Raising a lower bound one three-body moment at a time: 4 electrons in 5 orbitals of diazomethane, with one electron added

Diazomethane (CH₂N₂, SMILES C=[N+]=[N-], with its heavy atoms numbered from the left). Bond lengths in Å: C–N2 1.25; N2–N3 1.13. We keep 4 electrons in 5 localized RHF/6-31G* orbitals, and freeze the other 18. Filled in the mean field: 1 = σ(C–N2), 2 = π(N2–N3). Empty: 3 = σ*(C–N2), 4 = outer π(N2–N3), 5 = outer σ(C–N2–N3). Outer orbitals lie beyond the valence shells.

Let a_p and b_p remove an up and a down electron from orbital p, and E_pq = a_p†a_q + b_p†b_q. Then H = Σ h_pq E_pq + ½ Σ (pq|rs) (E_pq E_rs − δ_qr E_ps) is defined by these rounded integrals, with h_pq = h_qp and (pq|rs) = (qp|rs) = (rs|pq). Any others are set to zero. That can drop small repulsion integrals, apart from their mean field, which we add to h. With that and the rounding, this H is only a model of the active space. Energies are in millihartree.
h11 = −2722, h22 = −1828, h33 = −1118, h44 = −580, h55 = −403, h13 = 201, h15 = 124, h24 = 230, h35 = 64
(11|11) = 845, (11|22) = 371, (11|33) = 733, (11|44) = 304, (11|55) = 499, (22|22) = 576, (22|33) = 340, (22|44) = 491, (22|55) = 454, (33|33) = 715, (33|44) = 277, (33|55) = 448, (44|44) = 457, (44|55) = 386, (55|55) = 455
(12|12) = 7, (13|13) = 155, (14|14) = 2, (15|15) = 59, (23|23) = 7, (24|24) = 89, (25|25) = 48, (34|34) = 2, (35|35) = 21, (45|45) = 12
(11|13) = −81, (11|15) = −128, (11|24) = −54, (11|35) = −35, (22|13) = −62, (22|15) = 3, (22|24) = −124, (22|35) = −25, (33|13) = −20, (33|15) = −101, (33|24) = −47, (33|35) = −34, (44|13) = −47, (44|15) = 5, (44|24) = −84, (44|35) = −18, (55|13) = −45, (55|15) = −34, (55|24) = −69, (55|35) = −31
(12|14) = −2, (12|23) = −4, (12|25) = 2, (12|34) = 2, (12|45) = 2, (13|15) = −5, (13|24) = 22, (13|35) = −17, (14|25) = 4, (15|35) = 7, (23|25) = −4, (23|34) = −3, (24|35) = 9, (25|34) = 3, (25|45) = 10

Here we add one electron, and keep the same orbitals and geometry.

E₀ is the lowest energy of this finite-basis H for N↑ = 3 up and N↓ = 2 down electrons. Write u_p = a_p†a_p and d_p = b_p†b_p for the occupations. ⟨H⟩ is linear in the moments, the expectation values of normal-ordered products, which make up the reduced density matrices (RDMs). As H is real, we can take the state to be real, so that a product and its adjoint have the same moment. Minimizing ⟨H⟩ over all values of the moments that meet a chosen set of necessary conditions is a semidefinite program, and gives a lower bound (the variational 2-RDM method, or bootstrap).

The N-representability conditions that we impose are:
- Sum rules: ⟨(N↑ − 3)X⟩ = ⟨(N↓ − 2)X⟩ = 0, where X is 1, a_p†a_q or b_p†b_q.
- Products of occupations have the moments of some probability distribution over determinants. Any other moment has the box bounds ±0.5.
- The square O†O has ⟨O†O⟩ ≥ 0 for every real combination O of the operators in a chosen basis, so that their moment matrix ⟨A†B⟩ is positive semidefinite. It has a block for each way of changing N↑ and N↓: a†a (with b†b and 1), a†b, b†a, aa, ba, bb, a†a†, a†b†, b†b†, a, b, a† and b†. Complete blocks give the P (pair), Q (hole pair) and G (particle–hole) conditions.

This H is small enough to diagonalize, so we do that first. To make a trial state, we take the main kets of the exact lowest state, and optimize and round their amplitudes. This trial state, which we don't normalize, gives an upper bound. In its kets, pq creates the singlet pair a_p†b_q† + a_q†b_p†, pp creates a_p†b_p†, and a lone p creates a_p†.
ψ = 500|11 22 3⟩ + 42|11 22 5⟩ + 27|15 22 3⟩ + 22|11 24 3⟩ − 22|11 44 3⟩ − 8|22 33 1⟩ − 7|11 55 3⟩ + 7|13 22 5⟩ − 7|22 55 3⟩ + 4|24 33 1⟩ + 2|11 23 4⟩ − 2|11 44 5⟩ − 2|22 33 5⟩ − |14 25 3⟩ + |15 24 3⟩ − |15 44 3⟩
Its energy is U ≈ −5365.976, and its correlation energy, counted from the determinant of its most occupied natural orbitals, is 7.0. The orbitals hold 1.99, 1.99, 0.99, 0.01 and 0.01 electrons, each rounded separately. By the gap we mean U minus the lower bound, and by a gain or loss a rise or fall of the lower bound.

Let T be a product that moves one or two electrons, and let Π project on a pattern of occupations of some spin orbitals that T leaves alone, its spectators. The Cauchy–Schwarz inequality gives |⟨ΠT⟩| ≤ √(⟨ΠT†T⟩⟨ΠTT†⟩), which is the condition from a 2×2 moment matrix. For T = a1†a2, say, T†T = u2(1 − u1) and TT† = u1(1 − u2). So the right side has the probabilities of the determinants that ΠT acts on and leads to, and our distribution gives both. With one spectator for a T that moves two electrons, or two for a T that moves one, the left sides for all the patterns share a single new three-body moment z: the average of T times the spectators' occupations. Each confines z to an interval, and if the intervals don't meet, the minimizer is ruled out.

We start with these operators in the basis:
Complete blocks: aa, ba, bb, a†a†, a†b†, b†b†
The bound is then −5372.09.

At each step we add one three-body moment with its inequalities. A candidate's conflict is the highest lower end of its intervals minus the lowest upper end, which is never positive in a true state. We work it out for every new moment whose patterns can all occur. Where it is positive, we shortlist the moments with the largest conflicts, the best by a cheap score that uses ψ, and a few at random. We try each candidate by solving again, and keep the best. Those that we show or work through are picked afterwards: the winner, and a random sample of the others. Choices are made before rounding, and ties or very near ties are broken arbitrarily. Gains, losses and computed bounds follow from the rounded gaps, so a very small gain or loss shows as zero. Moments, matrix entries, weights and other diagnostics are each rounded from unrounded values, so they can disagree in the last digits, or show as zero when small. Numbers are computed in floating point unless they are called proved. Proved bounds are rounded outwards, and the windows between them come from the printed numbers, as do percentages. By the minimizer we mean the optimal moments, taken near their analytic centre if they aren't unique.

Step 1. The gap is 6.11. We try 15 candidates, and show 9.
The off-diagonal moments that lower the minimizer's energy most, relative to ψ, are ⟨a1†b1†b5a5⟩ = −0.039 (−0.014 in ψ; coefficient 118 in ⟨H⟩, counting every term with this moment), ⟨a2†b2†b4a4⟩ = −0.054 (−0.044 in ψ; coefficient 178 in ⟨H⟩), ⟨b1†b2†b4b3⟩ = −0.042 (−0.008 in ψ; coefficient 44 in ⟨H⟩) and ⟨a2†b2†b5a5⟩ = −0.028 (−0.014 in ψ; coefficient 96 in ⟨H⟩).
The minimizer's likeliest determinants have these probabilities (and in ψ): u1u2u3d1d2 0.98 (0.98), u1u2u5d1d2 0.0065 (0.0069), u1u2u3d2d5 0.0017 (0.0029), u1u2u4d1d2 0.0013 (0.0000), u1u3u4d3d4 0.0010 (0.0000), u1u3u5d1d5 0.0009 (0.0002), u1u2u3d1d4 0.0009 (0.0019).
(a) Take T = a2†a4 and z = ⟨d2d4T⟩. The minimizer has ⟨T⟩ = 0.039 (0.0375 in ψ; coefficient 460 in ⟨H⟩), ⟨d2T⟩ = 0.041 (0.0394 in ψ; coefficient −248 in ⟨H⟩) and ⟨d4T⟩ = −0.002 (−0.0019 in ψ; coefficient −168 in ⟨H⟩).
For d2 = 1 and d4 = 1, |z| ≤ √(0 × 0.00000082) = 0.000.
For d2 = 1 and d4 = 0, |⟨d2T⟩ − z| ≤ √(0.0000017 × 0.99) = 0.001, so 0.040 ≤ z ≤ 0.042.
For d2 = 0 and d4 = 1, |⟨d4T⟩ − z| ≤ √(0.0020 × 0.0010) = 0.001, so −0.003 ≤ z ≤ −0.001.
For d2 = 0 and d4 = 0, |⟨T⟩ − ⟨d2T⟩ − ⟨d4T⟩ + z| ≤ √(0.00080 × 0) = 0.000, so 0.000 ≤ z ≤ 0.000.
The conflict is 0.041, and adding z gains 1.36.
(b) Take T = a1†b2†b5a2 and z = ⟨u4T⟩. The minimizer has ⟨T⟩ = 0.00045 (0.0001 in ψ; coefficient 4 in ⟨H⟩).
For u4 = 1, |z| ≤ √(0 × 0.000000000017) = 0.00000.
For u4 = 0, |⟨T⟩ − z| ≤ √(0 × 0) = 0.00000, so 0.00045 ≤ z ≤ 0.00045.
The conflict is 0.00045, and adding z gains 0.02.
Other candidates:
T | spectators | conflict | gain
a2†a4 | u1, d2 | 0.041 | 1.37
a2†a4 | u3, d4 | 0.042 | 1.07
a2†a4 | d1, d2 | 0.041 | 1.28
a2†a4 | d2, d3 | 0.041 | 1.24
a2†a4 | d2, d5 | 0.040 | 1.20
b1†b3 | u1, d2 | 0.019 | 0.10
a2†b2†b4a4 | d3 | 0.028 | 0.94
We keep T = a2†a4 with spectators u1 and d2.

Step 2. The gap is 4.74. We try 17 candidates, and show 6.
(a) Take T = a3†a5 and z = ⟨u4d3T⟩. The minimizer has ⟨T⟩ = 0.08200 (0.0829 in ψ; coefficient 128 in ⟨H⟩), ⟨u4T⟩ = −0.00138 (0.0002 in ψ; coefficient −36 in ⟨H⟩) and ⟨d3T⟩ = 0.00048 (0.00022 in ψ; coefficient −68 in ⟨H⟩).
For u4 = 1 and d3 = 1, |z| ≤ √(0.00095 × 0.000829) = 0.00089.
For u4 = 1 and d3 = 0, |⟨u4T⟩ − z| ≤ √(0.000529 × 0.00197) = 0.00102, so −0.00240 ≤ z ≤ −0.00036.
For u4 = 0 and d3 = 1, |⟨d3T⟩ − z| ≤ √(0.000030 × 0) = 0.00000, so 0.00048 ≤ z ≤ 0.00048.
For u4 = 0 and d3 = 0, |⟨T⟩ − ⟨u4T⟩ − ⟨d3T⟩ + z| ≤ √(0.007087 × 0.9827) = 0.08345, so −0.16635 ≤ z ≤ 0.00055.
The conflict is 0.00084, and adding z gains 0.02.
(b) Take T = b1†b2†b4b3 and z = ⟨u4T⟩. The minimizer has ⟨T⟩ = −0.043 (−0.01 in ψ; coefficient 44 in ⟨H⟩).
For u4 = 1, |z| ≤ √(0.0018 × 0.0051) = 0.003.
For u4 = 0, |⟨T⟩ − z| ≤ √(0.000063 × 0.99) = 0.008, so −0.051 ≤ z ≤ −0.035.
The conflict is 0.032, and adding z gains 0.49.
Other candidates:
T | spectators | conflict | gain
b1†b3 | u4, u5 | 0.018 | 0.18
a3†b1†b3a5 | u4 | 0.025 | 0.21
a3†b2†b4a5 | d1 | 0.031 | 0.12
b1†b2†b4b3 | u2 | 0.023 | 0.32
We keep T = b1†b2†b4b3 with spectator u4.

Step 3. The gap is 4.25. We try 17 candidates, and show 8.
Off the diagonal, the energy is lowered most by ⟨a1†b1†b5a5⟩ = −0.033 (−0.014 in ψ; coefficient 118 in ⟨H⟩), ⟨u1b1†b3⟩ = 0.026 (0.016 in ψ; coefficient −162 in ⟨H⟩), ⟨u2b1†b3⟩ = 0.028 (0.017 in ψ; coefficient −124 in ⟨H⟩) and ⟨d2b1†b3⟩ = 0.028 (0.017 in ψ; coefficient −116 in ⟨H⟩).
(a) Take T = b2†b4 and z = ⟨u2u5T⟩. The minimizer has ⟨T⟩ = 0.0426 (0.0416 in ψ; coefficient 460 in ⟨H⟩), ⟨u2T⟩ = 0.0445 (0.0434 in ψ; coefficient −248 in ⟨H⟩) and ⟨u5T⟩ = −0.0017 (0.0001 in ψ; coefficient −138 in ⟨H⟩).
For u2 = 1 and u5 = 1, |z| ≤ √(0.00075 × 0.0086) = 0.0025.
For u2 = 1 and u5 = 0, |⟨u2T⟩ − z| ≤ √(0.000970 × 0.985) = 0.0309, so 0.0136 ≤ z ≤ 0.0754.
For u2 = 0 and u5 = 1, |⟨u5T⟩ − z| ≤ √(0.000028 × 0.00030) = 0.0001, so −0.0018 ≤ z ≤ −0.0016.
For u2 = 0 and u5 = 0, |⟨T⟩ − ⟨u2T⟩ − ⟨u5T⟩ + z| ≤ √(0.0017 × 0.00131) = 0.0015, so −0.0013 ≤ z ≤ 0.0017.
The conflict is 0.0152, and adding z gains 0.30.
(b) Take T = a1†b2†b5a4 and z = ⟨d4T⟩. The minimizer has ⟨T⟩ = −0.0157 (−0.002 in ψ; coefficient 8 in ⟨H⟩).
For d4 = 1, |z| ≤ √(0 × 0) = 0.0000.
For d4 = 0, |⟨T⟩ − z| ≤ √(0 × 0.99) = 0.0000, so −0.0157 ≤ z ≤ −0.0157.
The conflict is 0.0157, and adding z gains 0.06.
Other candidates:
T | spectators | conflict | gain
a1†a5 | u3, d1 | 0.012 | 0.63
b1†b3 | u2, d2 | 0.011 | 0.06
b1†b3 | u2, d4 | 0.011 | 0.06
b2†b4 | u4, u5 | 0.014 | 0.31
b2†b4 | u4, d3 | 0.023 | 0.36
a3†b2†b5a4 | u2 | 0.024 | 0.09
We keep T = a1†a5 with spectators u3 and d1.

Step 4. The gap is 3.62. We try 19 candidates, and show 7.
The minimizer's likeliest determinants have these probabilities (and in ψ): u1u2u3d1d2 0.98 (0.98), u1u2u5d1d2 0.0064 (0.0069), u1u2u3d2d5 0.0022 (0.0029), u2u3u5d1d2 0.0015 (0.0016), u1u3u4d1d4 0.0014 (0.0019), u1u3u4d1d2 0.0008 (0.0016), u1u2u3d1d4 0.0006 (0.0019).
(a) Take T = b2†b4 and z = ⟨u2d3T⟩. The minimizer has ⟨T⟩ = 0.0412 (0.0416 in ψ; coefficient 460 in ⟨H⟩), ⟨u2T⟩ = 0.0430 (0.0434 in ψ; coefficient −248 in ⟨H⟩) and ⟨d3T⟩ = −0.0010 (−0.0001 in ψ; coefficient −88 in ⟨H⟩).
For u2 = 1 and d3 = 1, |z| ≤ √(0.0011 × 0.00013) = 0.0004.
For u2 = 1 and d3 = 0, |⟨u2T⟩ − z| ≤ √(0.000625 × 0.994) = 0.0249, so 0.0181 ≤ z ≤ 0.0679.
For u2 = 0 and d3 = 1, |⟨d3T⟩ − z| ≤ √(0.0000033 × 0.00073) = 0.0000, so −0.0010 ≤ z ≤ −0.0010.
For u2 = 0 and d3 = 0, |⟨T⟩ − ⟨u2T⟩ − ⟨d3T⟩ + z| ≤ √(0.0018 × 0.00088) = 0.0013, so −0.0005 ≤ z ≤ 0.0021.
The conflict is 0.0191, and adding z gains 0.47.
(b) Take T = b2†b4 and z = ⟨u4u5T⟩. The minimizer has ⟨T⟩ = 0.0412 (0.0416 in ψ; coefficient 460 in ⟨H⟩), ⟨u4T⟩ = −0.0017 (−0.00174 in ψ; coefficient −168 in ⟨H⟩) and ⟨u5T⟩ = −0.0017 (0.0001 in ψ; coefficient −138 in ⟨H⟩).
For u4 = 1 and u5 = 1, |z| ≤ √(0.00019 × 0.00032) = 0.0002.
For u4 = 1 and u5 = 0, |⟨u4T⟩ − z| ≤ √(0.00164 × 0.0020) = 0.0018, so −0.0035 ≤ z ≤ 0.0001.
For u4 = 0 and u5 = 1, |⟨u5T⟩ − z| ≤ √(0.00057 × 0.0085) = 0.0022, so −0.0039 ≤ z ≤ 0.0005.
For u4 = 0 and u5 = 0, |⟨T⟩ − ⟨u4T⟩ − ⟨u5T⟩ + z| ≤ √(0.001132 × 0.985) = 0.0334, so −0.0780 ≤ z ≤ −0.0112.
The conflict is 0.0110, and adding z gains 0.24.
Other candidates:
T | spectators | conflict | gain
b1†b3 | u2, d2 | 0.019 | 0.14
b2†b4 | u2, d1 | 0.018 | 0.45
b2†b4 | u4, d3 | 0.019 | 0.39
a3†b2†b1a4 | d3 | 0.00041 | 0.01
a3†b2†b5a4 | u5 | 0.020 | 0.07
We keep T = b2†b4 with spectators u2 and d3.

Step 5. The gap is 3.15. We try 16 candidates, and show 8.
Off the diagonal, the energy is lowered most by ⟨a2†b1†b3a4⟩ = −0.036 (−0.008 in ψ; coefficient 44 in ⟨H⟩), ⟨a1†b1†b5a5⟩ = −0.023 (−0.014 in ψ; coefficient 118 in ⟨H⟩), ⟨u1b1†b3⟩ = 0.021 (0.016 in ψ; coefficient −162 in ⟨H⟩) and ⟨a2†b2†b5a5⟩ = −0.021 (−0.014 in ψ; coefficient 96 in ⟨H⟩).
(a) Take T = b1†b5 and z = ⟨u5d2T⟩. The minimizer has ⟨T⟩ = 0.0536 (0.0528 in ψ; coefficient 248 in ⟨H⟩), ⟨u5T⟩ = −0.0015 (−0.0006 in ψ; coefficient −68 in ⟨H⟩) and ⟨d2T⟩ = 0.0526 (0.052567 in ψ; coefficient 2 in ⟨H⟩).
For u5 = 1 and d2 = 1, |z| ≤ √(0.00060 × 0.0080) = 0.0022.
For u5 = 1 and d2 = 0, |⟨u5T⟩ − z| ≤ √(0.00024 × 0.00037) = 0.0003, so −0.0018 ≤ z ≤ −0.0012.
For u5 = 0 and d2 = 1, |⟨d2T⟩ − z| ≤ √(0.002186 × 0.984) = 0.0464, so 0.0062 ≤ z ≤ 0.0990.
For u5 = 0 and d2 = 0, |⟨T⟩ − ⟨u5T⟩ − ⟨d2T⟩ + z| ≤ √(0.00032 × 0.0027) = 0.0009, so −0.0034 ≤ z ≤ −0.0016.
The conflict is 0.0078, and adding z gains 0.38.
(b) Take T = a2†b2†b4a4 and z = ⟨d1T⟩. The minimizer has ⟨T⟩ = −0.0442 (−0.0437 in ψ; coefficient 178 in ⟨H⟩).
For d1 = 1, |z| ≤ √(0.001068 × 0.991) = 0.0325.
For d1 = 0, |⟨T⟩ − z| ≤ √(0.00054 × 0.0028) = 0.0012, so −0.0454 ≤ z ≤ −0.0430.
The conflict is 0.0105, and adding z gains 0.22.
Other candidates:
T | spectators | conflict | gain
a1†a3 | u2, d3 | 0.00027 | 0.01
a3†a5 | d1, d5 | 0.00090 | 0.03
a3†a5 | d2, d4 | 0.0021 | 0.05
b1†b3 | u2, u3 | 0.013 | 0.07
b1†b5 | u4, u5 | 0.0078 | 0.34
b2†b4 | u4, u5 | 0.0078 | 0.08
We keep T = b1†b5 with spectators u5 and d2.

Step 6. The gap is 2.774. We try 18 candidates, and show 10.
(a) Take T = b1†b3 and z = ⟨u3d2T⟩. The minimizer has ⟨T⟩ = 0.0222 (0.016 in ψ; coefficient 402 in ⟨H⟩), ⟨u3T⟩ = 0.0196 (0.015 in ψ; coefficient −40 in ⟨H⟩) and ⟨d2T⟩ = 0.0237 (0.017 in ψ; coefficient −116 in ⟨H⟩).
For u3 = 1 and d2 = 1, |z| ≤ √(0.000111 × 0.985) = 0.0105.
For u3 = 1 and d2 = 0, |⟨u3T⟩ − z| ≤ √(0.00029 × 0.0029) = 0.0009, so 0.0187 ≤ z ≤ 0.0205.
For u3 = 0 and d2 = 1, |⟨d2T⟩ − z| ≤ √(0.00055 × 0.0069) = 0.0019, so 0.0218 ≤ z ≤ 0.0256.
For u3 = 0 and d2 = 0, |⟨T⟩ − ⟨u3T⟩ − ⟨d2T⟩ + z| ≤ √(0.00048 × 0.00043) = 0.0005, so 0.0206 ≤ z ≤ 0.0216.
The conflict is 0.0113, and adding z gains 0.111.
(b) Take T = a3†b5†b3a5 and z = ⟨u2T⟩. The minimizer has ⟨T⟩ = 0.00160 (0.0007 in ψ; coefficient 42 in ⟨H⟩).
For u2 = 1, |z| ≤ √(0.000322 × 0.00258) = 0.00091.
For u2 = 0, |⟨T⟩ − z| ≤ √(0.000314 × 0.00042) = 0.00036, so 0.00124 ≤ z ≤ 0.00196.
The conflict is 0.00033, and adding z gains 0.014.
Other candidates:
T | spectators | conflict | gain
b1†b3 | u4, u5 | 0.022 | 0.405
b1†b3 | u4, d4 | 0.024 | 0.239
a2†b1†b3a4 | u5 | 0.030 | 0.300
b2†b4 | u4, u5 | 0.0086 | 0.112
a3†b2†b4a5 | d1 | 0.023 | 0.083
a3†b2†b5a4 | u2 | 0.023 | 0.076
a3†b2†b5a4 | u5 | 0.022 | 0.084
a3†b5†b3a5 | u4 | 0.00035 | 0.018
We keep T = b1†b3 with spectators u4 and u5.

Step 7. The gap is 2.369. We try 15 candidates, and show 10.
Off the diagonal, the energy is lowered most by ⟨a2†a4⟩ = 0.0353 (0.0375 in ψ; coefficient 460 in ⟨H⟩), ⟨a2†b1†b3a4⟩ = −0.028 (−0.008 in ψ; coefficient 44 in ⟨H⟩), ⟨a1†b1†b5a5⟩ = −0.020 (−0.014 in ψ; coefficient 118 in ⟨H⟩) and ⟨b1†b2†b4b3⟩ = −0.025 (−0.008 in ψ; coefficient 44 in ⟨H⟩).
The minimizer's likeliest determinants have these probabilities (and in ψ): u1u2u3d1d2 0.98 (0.98), u1u2u5d1d2 0.0064 (0.0069), u1u2u4d1d2 0.0039 (0.0000), u1u2u3d2d5 0.0025 (0.0029), u1u3u4d1d4 0.0015 (0.0019), u2u3u5d1d2 0.0015 (0.0016), u1u2u3d1d4 0.0014 (0.0019).
(a) Take T = a2†a4 and z = ⟨d2d5T⟩. The minimizer has ⟨T⟩ = 0.0353 (0.0375 in ψ; coefficient 460 in ⟨H⟩), ⟨d2T⟩ = 0.0373 (0.0394 in ψ; coefficient −248 in ⟨H⟩) and ⟨d5T⟩ = 0.0001 (0.000098 in ψ; coefficient −138 in ⟨H⟩).
For d2 = 1 and d5 = 1, |z| ≤ √(0.00040 × 0.0027) = 0.0010.
For d2 = 1 and d5 = 0, |⟨d2T⟩ − z| ≤ √(0.001078 × 0.987) = 0.0326, so 0.0047 ≤ z ≤ 0.0699.
For d2 = 0 and d5 = 1, |⟨d5T⟩ − z| ≤ √(0.00053 × 0.00010) = 0.0002, so −0.0001 ≤ z ≤ 0.0003.
For d2 = 0 and d5 = 0, |⟨T⟩ − ⟨d2T⟩ − ⟨d5T⟩ + z| ≤ √(0.0019 × 0.0019) = 0.0019, so 0.0002 ≤ z ≤ 0.0040.
The conflict is 0.0044, and adding z gains 0.034.
(b) Take T = a2†b1†b3a4 and z = ⟨d2T⟩. The minimizer has ⟨T⟩ = −0.0279 (−0.008 in ψ; coefficient 44 in ⟨H⟩).
For d2 = 1, |z| ≤ √(0.000207 × 0.987) = 0.0143.
For d2 = 0, |⟨T⟩ − z| ≤ √(0.00029 × 0.0014) = 0.0006, so −0.0285 ≤ z ≤ −0.0273.
The conflict is 0.0130, and adding z gains 0.155.
Other candidates:
T | spectators | conflict | gain
a2†a4 | d1, d2 | 0.0079 | 0.076
b1†b3 | u3, d2 | 0.0073 | 0.051
b1†b3 | u3, d4 | 0.0070 | 0.030
b1†b3 | u4, d4 | 0.019 | 0.077
a2†b1†b3a4 | u5 | 0.026 | 0.313
a3†b1†b3a5 | d4 | 0.0093 | 0.029
a3†b2†b5a4 | u2 | 0.025 | 0.080
a3†b2†b5a4 | u5 | 0.024 | 0.089
We keep T = a2†b1†b3a4 with spectator u5.

Step 8. The gap is 2.056. We try 17 candidates, and show 10.
(a) Take T = a2†a3†a5a4 and z = ⟨d5T⟩. The minimizer has ⟨T⟩ = −0.0213 (0.000 in ψ; coefficient 12 in ⟨H⟩).
For d5 = 1, |z| ≤ √(0.00043 × 0.0026) = 0.0011.
For d5 = 0, |⟨T⟩ − z| ≤ √(0.0000317 × 0.98) = 0.0056, so −0.0269 ≤ z ≤ −0.0157.
The conflict is 0.0146, and adding z gains 0.028.
(b) Take T = a2†b2†b5a5 and z = ⟨u4T⟩. The minimizer has ⟨T⟩ = −0.0184 (−0.014 in ψ; coefficient 96 in ⟨H⟩).
For u4 = 1, |z| ≤ √(0.00061 × 0.00042) = 0.0005.
For u4 = 0, |⟨T⟩ − z| ≤ √(0 × 0.98) = 0.0000, so −0.0184 ≤ z ≤ −0.0184.
The conflict is 0.0179, and adding z gains 0.143.
Other candidates:
T | spectators | conflict | gain
a2†a3†a5a4 | d2 | 0.020 | 0.032
b1†b3 | u1, d2 | 0.0058 | 0.006
b1†b3 | u2, d4 | 0.0068 | 0.023
b1†b3 | u4, d2 | 0.013 | 0.049
a1†b1†b5a5 | d2 | 0.010 | 0.141
a1†b1†b5a5 | d4 | 0.010 | 0.071
a1†b3†b1a3 | d4 | 0.00090 | 0.056
a2†b4†b3a3 | d2 | 0.00041 | 0.002
We keep T = a2†b2†b5a5 with spectator u4.

Step 9. The gap is 1.913. We try 19 candidates, and show 7.
Off the diagonal, the energy is lowered most by ⟨a1†b1†b5a5⟩ = −0.020 (−0.014 in ψ; coefficient 118 in ⟨H⟩), ⟨b1†b2†b4b3⟩ = −0.025 (−0.008 in ψ; coefficient 44 in ⟨H⟩), ⟨a2†a4⟩ = 0.0362 (0.0375 in ψ; coefficient 460 in ⟨H⟩) and ⟨a2†b1†b3a4⟩ = −0.019 (−0.008 in ψ; coefficient 44 in ⟨H⟩).
(a) Take T = a1†b1†b5a5 and z = ⟨d2T⟩. The minimizer has ⟨T⟩ = −0.0204 (−0.014 in ψ; coefficient 118 in ⟨H⟩).
For d2 = 1, |z| ≤ √(0.0000810 × 0.98) = 0.0089.
For d2 = 0, |⟨T⟩ − z| ≤ √(0.000070 × 0.0032) = 0.0005, so −0.0209 ≤ z ≤ −0.0199.
The conflict is 0.0110, and adding z gains 0.157.
(b) Take T = a1†b2†b1a4 and z = ⟨d3T⟩. The minimizer has ⟨T⟩ = 0.00072 (0.0001 in ψ; coefficient −4 in ⟨H⟩).
For d3 = 1, |z| ≤ √(0 × 0.000072) = 0.00000.
For d3 = 0, |⟨T⟩ − z| ≤ √(0.000051 × 0.00252) = 0.00036, so 0.00036 ≤ z ≤ 0.00108.
The conflict is 0.00036, and adding z gains 0.004.
Other candidates:
T | spectators | conflict | gain
b1†b3 | u2, d4 | 0.0064 | 0.020
a1†b1†b5a5 | d4 | 0.011 | 0.081
a3†b2†b4a5 | d1 | 0.013 | 0.008
a3†b2†b5a4 | u2 | 0.023 | 0.061
b3†b5 | u3, u4 | 0.00042 | 0.010
We keep T = a1†b1†b5a5 with spectator d2.

With 9 three-body moments, the bound is −5367.732 and the gap is 1.756. We stop here to keep the program small. This is what each of the earlier moments is now worth:
T | spectators | gain when added | loss if removed now
a2†a4 | u1, d2 | 1.37 | 0.309
b1†b2†b4b3 | u4 | 0.49 | 0.371
a1†a5 | u3, d1 | 0.63 | 0.408
b2†b4 | u2, d3 | 0.47 | 0.644
b1†b5 | u5, d2 | 0.38 | 0.793
b1†b3 | u4, u5 | 0.405 | 0.422
a2†b1†b3a4 | u5 | 0.313 | 0.364
a2†b2†b5a5 | u4 | 0.143 | 0.159
For comparison, complete P, Q and G conditions with our distribution over determinants but none of these inequalities would leave a gap of 0.539. Adding the T1 and T2 conditions as well, ⟨O†O + OO†⟩ ≥ 0 for every cubic O, would leave 0.042.

The sum-of-squares certificate for the conditions that we chose, rounded to rational numbers and verified in exact arithmetic, proves E₀ ≥ −5367.733.

With the trial state, we have proved −5367.733 ≤ E₀ ≤ −5365.976, a window of 1.757, or 25% of ψ's correlation energy. Our earlier diagonalization gave E₀ ≈ −5366.018, so the lower bound is off by 1.715 and the upper by 0.042.